Ranking five arrangements of Be₂H⁷⁺ at R = 0.5 bohr

Two electrons move in the continuum around fixed charges Z = 4, 4 and 1. In atomic units Ĥ is the sum of h = −∇²/2 − ΣZ/r for each electron and the Coulomb energies among the electrons and among the centres. With R = 0.5, the shapes are:
(a) Be(1), H and Be(2) lie on a line in that order, with spacing R (D∞h)
(b) Be(1), Be(2) and H lie on a line in that order, with spacing R (C∞v)
(c) Be(1) and Be(2) are each a distance R from H, at an angle of 90° (C2v, in the yz plane)
(d) Be(1) and Be(2) are each a distance R from H, at an angle of 120° (C2v, in the yz plane)
(e) Be(1), Be(2) and H form an equilateral triangle of side R (C2v, in the yz plane)
How are their lowest singlets and triplets ordered?

Bounds are rounded outwards (lower ones down, upper ones up). Widths come from the printed bounds.

Each shape's own Coulomb energy, and certified bounds on its lowest one-electron levels, are:

shape | centres' energy | lower bounds on the levels of h
(a) | 2·4/0.5 + 16/1 = 32 | 1σg −15.060, 1σu −12.948, 1πu −6.960
(b) | 4/0.5 + 16/0.5 + 4/1 = 44 | 1σ −19.089, 2σ −12.330, 1π −7.970
(c) | 2·4/0.5 + 16/0.707 ≈ 38.63 | 1a₁ −17.220, 1b₂ −12.956, 2a₁ −8.089
(d) | 2·4/0.5 + 16/0.866 ≈ 34.48 | 1a₁ −15.900, 1b₂ −13.022, 2a₁ −7.504
(e) | 2·4/0.5 + 16/0.5 = 48 | 1a₁ −19.788, 1b₂ −12.391, 2a₁ −8.873

The electrons' repulsion is positive, so filling those levels gives a lower bound, called bare. Bazley's bound restores part of the repulsion, by the Cauchy–Schwarz inequality 1/r₁₂ ≥ (Q r₁₂ Q)⁻¹ on a set Q of orbital pairs. Correlated Gaussians give the upper bound. If that lies below Bazley's bound ρ on the next level of the same symmetry (or a later one, if several are treated together), their residual, weighted by the inverse kinetic energy, gives a third lower bound (Temple and Lehmann). The lowest singlet has no node and so is totally symmetric, while for other spins the lower bounds are taken over every symmetry and Gaussians are tried in the likeliest. The leading configurations' weights are uncertified. Energies below include the centres' own, unrounded. Each enclosure's width is divided by the difference between the table's highest and lowest upper bounds, and braces group overlapping enclosures.

singlet | lowest found | bare | Bazley | best enclosure | width
(a) | ¹Σg⁺ (1σg)² 97% | 1.880 | 3.560 | [3.6408830, 3.6408986] | 0.00021%
(b) | ¹Σ⁺ (1σ)² 99% | 5.822 | 8.197 | [8.3657928, 8.3658305] | 0.00051%
(c) | ¹A₁ (1a₁)² 99% | 4.187 | 6.216 | [6.3431900, 6.3432044] | 0.00020%
(d) | ¹A₁ (1a₁)² 98% | 2.675 | 4.502 | [4.6045941, 4.6046170] | 0.00031%
(e) | ¹A₁ (1a₁)² over 99% | 8.424 | 10.843 | [11.0076994, 11.0077097] | 0.00014%

So (a) < (d) < (c) < (b) < (e), with (a) the lowest of these by at least 0.9636955. Of 10 comparisons with the upper bounds, the bare bounds settle 7, Bazley's 10 and the best 10. Without the centres' energy the order is (e) < (b) < (c) < (d) < (a).

triplet | lowest found | bare | Bazley | best enclosure | width
(a) | ³Σu⁺ 1σg 1σu over 99% | 3.992 | 5.081 | [5.0949225, 5.0949449] | 0.00018%
(b) | ³Σ⁺ 1σ 2σ over 99% | 12.581 | 14.114 | [14.146994, 14.147103] | 0.00088%
(c) | ³B₂ 1a₁ 1b₂ over 99% | 8.451 | 9.806 | [9.8318293, 9.8318439] | 0.00012%
(d) | ³B₂ 1a₁ 1b₂ over 99% | 5.553 | 6.755 | [6.7796110, 6.7796230] | 0.000097%
(e) | ³B₂ 1a₁ 1b₂ over 99% | 15.821 | 17.409 | [17.4448272, 17.4448651] | 0.00031%

So (a) < (d) < (c) < (b) < (e), with (a) the lowest of these by at least 1.6846661. Of 10 comparisons with the upper bounds, the bare bounds settle 10, Bazley's 10 and the best 10. Without the centres' energy the order is (e) < (b) < (c) < (d) < (a).